A Delsarte–Yudin test of the axes through the roots of D₈ as a ground state of 1/(r² + 1)² on ℝP⁷

N = 56 undirected axes in ℝ⁸ act as classical particles. Two at an angle θ have the distance r = sin θ. The energy E sums 1/(r² + 1)² over all 1540 pairs, and E₀ is its minimum. The candidate is the axes through the vectors in ℝ⁸ with 2 entries ±1 and any others 0, normalized.

Bounds are rounded outwards (lower ones down, upper ones up). Unlike other decimals, differences from a bound (also as percentages) use its printed value.

A vector that shares j nonzero positions with a given one, i of them with the opposite sign, can be chosen in C(2, j) C(j, i) C(6, 2 − j) 2^(2 − j) ways, and the inner product is (j − 2i)/2. Opposite points share an axis, so the counts at ± each inner product are added and halved.

With t = cos²θ, a pair has f(t) = 1/(2 − t)². The zonal polynomials of ℝP⁷ are P₁ = (8t − 1)/7, P₂ = (40t² − 20t + 1)/21, P₃ = (896t³ − 840t² + 180t − 5)/231, … Decimals are calculated from unrounded values, and then rounded.
t | partners n | f | P₁ | P₂ | P₃
0 | 31 | 1/4 | −1/7 | 1/21 | −5/231
1/4 | 24 | 16/49 | 1/7 | −1/14 | 1/154
So E/N = ½ Σ n f = 3055/392. The candidate's structure factors S_k = 1 + Σ n P_k are S₁ = 0, S₂ = 16/21, S₃ = 16/33, so it's a 1-design. Any configuration's S_k are sums of squares, and for h = Σ c_k P_k,
2E/N = 56c₀ − h(1) + Σ n (f − h) + Σ_(k≥1) c_k S_k.
A bound needs h ≤ f and c₁, c₂, … ≥ 0.

Interpolating f at its own 0, 1/4, 1/4 gives Newton coefficients 1/4, 15/49, 92/343, and h = 1989/6860 + (16/49) P₁ + (69/490) P₂. It proves E₀/N ≥ 7.7397, and misses the candidate by (c₂S₂)/2 ≈ 0.054.

In an ideal 2-design, the 55 partners would have Σt = 6, Σt² = 11/10. Radau quadrature puts them at 0 and the root of 60t − 11, with weights 22.27, 32.73. The divided differences of f at 0, 11/60, 11/60 are
order 0: 1/4, 3600/11881, 3600/11881
order 1: 3435/11881, 0.333583
order 2: 0.242543
Newton's products expand as
t = 1/8 + (7/8) P₁
t(t − 11/60) = 7/480 + (133/480) P₁ + (21/40) P₂
So h = 0.289677 + 0.320182 P₁ + 0.127335 P₂. The slack f − h = (900/1295029)t(t − 11/60)²(916 − 349t)/(2 − t)² is nonnegative on [0, 1). Hence E₀/N ≥ (56c₀ − h(1))/2 ≈ (56 × 0.289677 − 0.737194)/2, and
7.7423 ≤ E₀/N ≤ 7.7934.

These bounds differ by 0.0511, which is 24% of the 0.214 saved over random positions. Of the slack, 4.9% comes from t = 1/4 and 95.1% from S₂. The candidate is not a ground state: numerical descent reaches a verified E/N ≤ 7.7444, which is below the candidate's E/N by 0.0490, or 96% of the gap. So 7.7423 ≤ E₀/N ≤ 7.7444.

Lower degrees give 7.69 (degree 1, contacts at 0.109).